Squares of differential operators for a quartic dispersion

(a) On the line, with p = −i d/dx, let H = p⁴ + (1/2)px²p + p² + 2x⁴ − 4x². Enclose E₀, the infimum of ⟨H⟩.
(b) As in (a), with H = p⁴ + 2px²p + p² + 2x⁴ − 4x².
(c) As in (a), with H = p⁴ + 3px²p + p² + 2x⁴ − 4x².

Bounds are rounded outwards (lower ones down, upper ones up). Gaps and percentages come from the rounded numbers as printed.

(a) H is real, so take ψ real. Products are reduced by parts: ∫fψψ′ = −½∫f′ψ², ∫fψ′ψ″ = −½∫f′ψ′² and ∫fψψ″ = ∫(½f″ψ² − fψ′²).

The squares
  ‖ψ″ − (1/4)x²ψ + (1/2)ψ‖² = ⟨p⁴ + (1/2)px²p − p² + (1/16)x⁴ − (1/4)x² − 1/4⟩
  (31/16)‖x²ψ − (34/31)ψ‖² = ⟨(31/16)x⁴ − (17/4)x² + 289/124⟩
  2‖ψ′ + (1/2)xψ‖² = ⟨2p² + (1/2)x² − 1⟩
add up to ⟨H + 67/62⟩, so E₀ ≥ −67/62 > −1.081.

Mixing xψ′ into the squares does better:
  ‖ψ″ + (7/5)x²ψ + (9/5)xψ′ + (9/20)ψ‖² = ⟨p⁴ + (11/25)px²p − (27/10)p² + (49/25)x⁴ − (63/10)x² + 877/400⟩
  (1/25)‖x²ψ + (3/4)xψ′ − (3/4)ψ‖² = ⟨(9/400)px²p + (1/25)x⁴ − (3/20)x² + 9/200⟩
  (3/80)‖xψ′ + (1/3)ψ‖² = ⟨(3/80)px²p − 1/120⟩
  (37/10)‖ψ′ + (30/37)xψ‖² = ⟨(37/10)p² + (90/37)x² − 3⟩
  (13/740)‖xψ‖² = ⟨(13/740)x²⟩
These add up to ⟨H − 37/48⟩, so E₀ ≥ 37/48 > 0.770.

The state e^(−x²/2) has ⟨p⁴⟩ = 3/4, ⟨px²p⟩ = 3/4, ⟨p²⟩ = 1/2, ⟨x⁴⟩ = 3/4 and ⟨x²⟩ = 1/2, so E₀ ≤ 3/4 + 3/8 + 1/2 + 3/2 − 2 = 9/8 = 1.125.

The state (1 + x²/2)e^(−3x²/4) has ⟨p⁴⟩ = 171/272, ⟨px²p⟩ = 59/68, ⟨p²⟩ = 31/68, ⟨x⁴⟩ = 131/153 and ⟨x²⟩ = 29/51, so E₀ ≤ 171/272 + 59/136 + 31/68 + 262/153 − 116/51 = 2341/2448 < 0.957.

So 0.770 ≤ E₀ ≤ 0.957, a gap of 7.1% of the height above the least value of H's Weyl symbol (2.65). Numerically (uncertified) E₀ ≈ 0.9032. On the same scale the lower bounds −1.081 and 0.770 miss it by 75% and 5.0%, and the upper bounds 1.125 and 0.957 by 8.4% and 2.0%.

(b) The squares
  ‖ψ″ − x²ψ + (3/2)ψ‖² = ⟨p⁴ + 2px²p − 3p² + x⁴ − 3x² + 1/4⟩
  ‖x²ψ − ψ‖² = ⟨x⁴ − 2x² + 1⟩
  4‖ψ′ + (1/2)xψ‖² = ⟨4p² + x² − 2⟩
add up to ⟨H − 3/4⟩, so E₀ ≥ 3/4 = 0.75.

The state e^(−5x²/12) has ⟨p⁴⟩ = 25/48, ⟨px²p⟩ = 3/4, ⟨p²⟩ = 5/12, ⟨x⁴⟩ = 27/25 and ⟨x²⟩ = 3/5, so E₀ ≤ 25/48 + 3/2 + 5/12 + 54/25 − 12/5 = 879/400 < 2.20.

So 0.75 ≤ E₀ ≤ 2.20, a gap of 46% of the height above the least value of H's Weyl symbol (3.16). Numerically (uncertified) E₀ ≈ 2.156. On the same scale the lower bound misses it by 44%, and the upper by 1.4%.

(c) The squares
  ‖ψ″ − (7/5)x²ψ + (7/4)ψ‖² = ⟨p⁴ + (14/5)px²p − (7/2)p² + (49/25)x⁴ − (49/10)x² + 21/80⟩
  (1/25)‖x²ψ − (5/4)ψ‖² = ⟨(1/25)x⁴ − (1/10)x² + 1/16⟩
  (1/5)‖xψ′‖² = ⟨(1/5)px²p⟩
  (9/2)‖ψ′ + (7/15)xψ‖² = ⟨(9/2)p² + (49/50)x² − 21/10⟩
  (1/50)‖xψ‖² = ⟨(1/50)x²⟩
add up to ⟨H − 71/40⟩, so E₀ ≥ 71/40 = 1.775.

Mixing xψ′ into the squares does better:
  ‖ψ″ + (11/8)x²ψ + (19/8)xψ′ + (7/8)ψ‖² = ⟨p⁴ + (185/64)px²p − (33/8)p² + (121/64)x⁴ − (473/64)x² + 23/16⟩
  (7/64)‖x²ψ + xψ′ − (5/7)ψ‖² = ⟨(7/64)px²p + (7/64)x⁴ − (31/64)x² + 15/112⟩
  (41/8)‖ψ′ + (71/82)xψ‖² = ⟨(41/8)p² + (5041/1312)x² − 71/16⟩
  (43/1312)‖xψ‖² = ⟨(43/1312)x²⟩
These add up to ⟨H − 321/112⟩, so E₀ ≥ 321/112 > 2.866.

The state e^(−5x²/12) has ⟨p⁴⟩ = 25/48, ⟨px²p⟩ = 3/4, ⟨p²⟩ = 5/12, ⟨x⁴⟩ = 27/25 and ⟨x²⟩ = 3/5, so E₀ ≤ 25/48 + 9/4 + 5/12 + 54/25 − 12/5 = 1179/400 < 2.948.

So 2.866 ≤ E₀ ≤ 2.948, a gap of 2.4% of the height above the least value of H's Weyl symbol (3.43). Numerically (uncertified) E₀ ≈ 2.9332. On the same scale the lower bounds 1.775 and 2.866 miss it by 34% and 2.0%, and the upper by 0.43%.